The 6fσ level of FH⁹⁺ at R = 2 bohr

An electron in ℝ³ has H = −½Δ − 9/r_A − 1/r_B in atomic units, with A and B fixed 2 apart. In ξ = (r_A+r_B)/2 and η = (r_B−r_A)/2, 6fσ has axial angular momentum m = 0, 2 nodes in ξ and 3 nodes in η. We enclose the 6fσ eigenvalue E.

Bounds are rounded outwards (lower ones down, upper ones up). Gaps and percentages come from the printed numbers, unless stated otherwise.

At R = 0 the level is the 6f state of charge 10, at −25/18. 3sσ, 4pσ, 5dσ and 6fσ never cross, so at large R they end at −9/2 (n = 3 on A), −81/32 (n = 4 on A), −81/50 (n = 5 on A) and −9/8 (n = 6 on A), 6fσ with parabolic numbers n₁ = 2, n₂ = 3.

With E = −(1/2)p², 2r_Ar_B(H−E) splits into
X = −∂(ξ²−1)∂ + p²(ξ²−1) − 20ξ on ξ > 1 and Y = −∂(1−η²)∂ + p²(1−η²) − 16η on |η| < 1.
Let α be X's third eigenvalue, and β Y's fourth. Both grow with p, and they cancel at the p of 6fσ. So any p and λ with α ≥ λ ≥ −β prove E ≥ −(1/2)p², and the reverse inequalities prove the reverse.

For a lower bound take p = 1.73 and λ = −16.2, and put ν = 20/2p = 1000/173 and x = 3.46(ξ−1). Expand in Laguerre functions, f = e^(−x/2) Σ cₖLₖ(x). X is the diagonal 6.92(k+1/2) − ν(ν−1) − 20, plus D†D with D = x d/dx + x/2 − 827/173. D†D is a sum of squares that link neighbouring k. Dropping the squares that reach k ≥ 5 can only lower X + 16.2. It leaves a diagonal tail ≥ 6.62 and this form, exact in the proof and rounded here:
−27.97c₀² − 21.05c₁² − 14.13c₂² − 7.212c₃² − 0.2921c₄² + (4.780c₀ + c₁)² + (3.780c₁ + 2c₂)² + (2.780c₂ + 3c₃)² + (1.780c₃ + 4c₄)².
Gaussian elimination, here and below on the exact form, gives the pivots −5.12 (c₀), −1.30 (c₁), 41.6 (c₂), 3.29 (c₃), 0.277 (c₄). Each negative one counts an eigenvalue under λ, and with 2 negative pivots, α ≥ −16.2.

On series Σ (2l+1)uₗPₗ(η) of Legendre polynomials, Y − 16.2 has the form Σ [(2l+1)(l²+l−32.2)uₗ² + 16(l+1)(uₗ−uₗ₊₁)² + 2.9929(l+1)(l+2)(uₗ−uₗ₊₂)²/(2l+3)]. Dropping the squares that reach l ≥ 7 leaves a tail ≥ 23.8 and this symmetric 7×7 band matrix:
l | diagonal | to l+1 | to l+2 | pivot
0 | −14.20 | −16 | −1.995 | −14.2
1 | −39.01 | −32 | −3.591 | −21.0
2 | −43.87 | −48 | −5.131 | −1.41
3 | −19.16 | −64 | −6.651 | 1284
4 | 47.49 | −80 | −8.162 | 59.6
5 | 158.5 | −96 | – | 52.2
6 | 231.6 | – | – | 11.7
With 3 negative pivots, β ≥ 16.2 and E ≥ −(1/2)(1.73)² ≥ −1.497.

For an upper bound keep every square, but set the coefficients with k ≥ 5 or l ≥ 7 to zero, which can only raise α and β. At p = 1.71, λ = −16.5 and ν = 1000/171, X + 16.5 gives
−28.43c₀² − 21.59c₁² − 14.75c₂² − 7.911c₃² − 1.071c₄² + (4.848c₀ + c₁)² + (3.848c₁ + 2c₂)² + (2.848c₂ + 3c₃)² + (1.848c₃ + 4c₄)² + (0.8480c₄)²,
with pivots −4.93 (c₀), −1.01 (c₁), 55.7 (c₂), 3.19 (c₃), −1.46 (c₄), so α < −16.5. Y − 16.5 gives Σ [(2l+1)(l²+l−32.5)uₗ² + 16(l+1)(uₗ−uₗ₊₁)² + 2.9241(l+1)(l+2)(uₗ−uₗ₊₂)²/(2l+3)]:
l | diagonal | to l+1 | to l+2 | pivot
0 | −14.55 | −16 | −1.949 | −14.6
1 | −39.99 | −32 | −3.509 | −22.4
2 | −45.54 | −48 | −5.013 | −5.48
3 | −21.49 | −64 | −6.498 | 322
4 | 44.49 | −80 | −7.975 | 47.2
5 | 164.4 | −96 | – | 27.1
6 | 350.4 | – | – | −93.4
With 4 negative pivots, β < 16.5 and E < −1.462.

Keeping N Laguerre and L Legendre terms, and tuning p, gives these bounds on E. The spreads are the distances between the two bounds on α, and on β, at the true p.
N | L | α spread | β spread | lower | upper | gap/(−E) | time
0 | 0 | – | – | −4.85 | none | – | 5 ms
4 | 5 | 2 | 4 | −1.69 | −1.26 | 29% | 7 ms
5 | 7 | 0.04 | 0.2 | −1.494 | −1.471 | 1.6% | 7 ms
6 | 9 | 3×10⁻⁵ | 0.001 | −1.476505 | −1.476427 | 0.0053% | 7 ms
6 | 11 | 3×10⁻⁵ | 8×10⁻⁷ | −1.4764346 | −1.4764320 | 0.00018% | 7 ms
8 | 11 | 3×10⁻⁸ | 8×10⁻⁷ | −1.476433867 | −1.476433807 | 4.1×10⁻⁶% | 6 ms
The first row, with no squares, solves 10p + 10/p − 100/p² = 24. With long cuts but one whole group of squares omitted, the bound is −3.39 without 16(1−η) (130% too low), −2.20 without D†D (49% too low) and −1.59 without p²(1−η²) (7.7% too low).

Uncertified, the eigenfunctions of X and Y for 6fσ have ⟨ξ⟩ = 2.215, ⟨ξ²⟩ = 7.293, ⟨η⟩ = −0.343 and ⟨η²⟩ = 0.541. So ⟨1/r_A⟩ = (2.215 − 0.343)/(7.293 − 0.541) = 0.277, ⟨1/r_B⟩ = (2.215 + 0.343)/(7.293 − 0.541) = 0.379. Their unrounded values give ⟨−½Δ⟩ = 1.40 and, by the virial theorem, dE/dR = 0.040.

Going through the components of 6f, cuts that reach a gap of 0.01% before rounding give:
level | ξ, η nodes | p | N | L | E
6fσ | 2, 3 | 1.7 | 6 | 9 | [−1.4766, −1.4764]
6fπ | 2, 2 | 1.7 | 6 | 8 | [−1.3904, −1.3903]
6fδ | 2, 1 | 1.6 | 5 | 7 | [−1.3513, −1.3512]
6fφ | 2, 0 | 1.6 | 5 | 6 | [−1.3269, −1.3268]
This proves 6fσ < 6fπ < 6fδ < 6fφ.